Casimir inequalities for the spin-½ Heisenberg tetramerized chain

Each cell n ∈ ℤ has spins aₙ, bₙ, cₙ and dₙ of length ½ (ħ = 1), and

H = Σₙ [aₙ·bₙ + bₙ·cₙ + cₙ·dₙ + 2 dₙ·aₙ₊₁].

Bound the ground-state energy per cell, e, in exact rationals by adding angular momenta.

Bounds and percentage ranges are rounded outwards (lower ends down, upper ends up). The gap and percentages come from the printed bounds.

Averaged over n, let x = ⟨aₙ·bₙ + cₙ·dₙ⟩/2, y = ⟨bₙ·cₙ⟩ and z = ⟨dₙ·aₙ₊₁⟩, so that e = 2x + y + 2z. A block here is two groups of spins, with one coupling inside each and one between them. The pairs in a group of total length A add up to [A(A + 1) − Σs(s + 1)]/2, and groups of lengths A ≥ B have a scalar product in [−B(A + 1), AB]. A block's lowest level, averaged over its images under the lattice's symmetries, is a linear inequality on the means, and a linear program combines these.

Single bonds give x ≥ −3/4, y ≥ −3/4 and z ≥ −3/4, so e ≥ −3/2 − 3/4 − 3/2 = −15/4 = −3.75.

Blocks of three spins:
- d₁·(c₁ + a₂) ≥ −½×(1 + 1), so x + z ≥ −1 (the last optimum had −3/2).
Then e = 2(x + z) + y ≥ −2 − 3/4 = −11/4 = −2.75. An optimal point is x = −1/4, y = −3/4, z = −3/4. Such blocks of four, five or six gain nothing in x, y and z alone.

All two-group blocks of up to six among seven consecutive spins (ordered a₁, b₁, c₁, d₁, a₂, …), with 15 unknowns, stay at −11/4.

From above, take products of blocks in which two groups at full length are coupled to their least total spin. The projection theorem gives the moments, and a bond between blocks has their product. Periods of 1 and 2 cells were searched.
- Single spins, repeated every cell: point a₁, c₁ up and b₁, d₁ down. Then x = −1/4, y = −1/4 and z = −1/4, so e ≤ −5/4 = −1.25.
- Pairs, repeated every cell: couple b₁ with c₁ to a singlet, so that ⟨b₁·c₁⟩ = −3/4; likewise d₁ with a₂. Then x = 0, y = −3/4 and z = −3/4, so e ≤ −9/4 = −2.25.
- Up to five spins: nothing lower was found.

Numerically, weighted clusters of 13 spins certify e ≥ −2.40420 (0.4 s for the best cluster tried), and a matrix-product state of bond dimension 32 certifies e ≤ −2.40345 (0.4 s). The gap between the rational bounds −11/4 and −9/4 is 0.500, about 21% of |e| ≈ 2.40345. By the numerical bounds, the rational lower bound's own error is 69 to 70% of that gap.

The matrix-product state has x = −0.1746, y = −0.6808 and z = −0.6868 (uncertified). Its excess over −11/4 is the sum of each inequality's slack times its multiplier:

inequality | slack | multiplier | product
x + z ≥ −1 | 0.1386 | 2 | 0.2772
y ≥ −3/4 | 0.0692 | 1 | 0.0692

These products, from the rounded means, add up to 0.3464.

With coupling J on the z bonds, e = 2x + y + Jz. Other blocks then matter too:
- b₁·(a₁ + c₁) ≥ −½×(1 + 1), so x + y ≥ −1.

J | optimal x, y, z | e ≥
0 to 1 | −3/4, −1/4, −1/4 | −7/4 − (1/4)J
1 to 4 | −1/4, −3/4, −3/4 | −5/4 − (3/4)J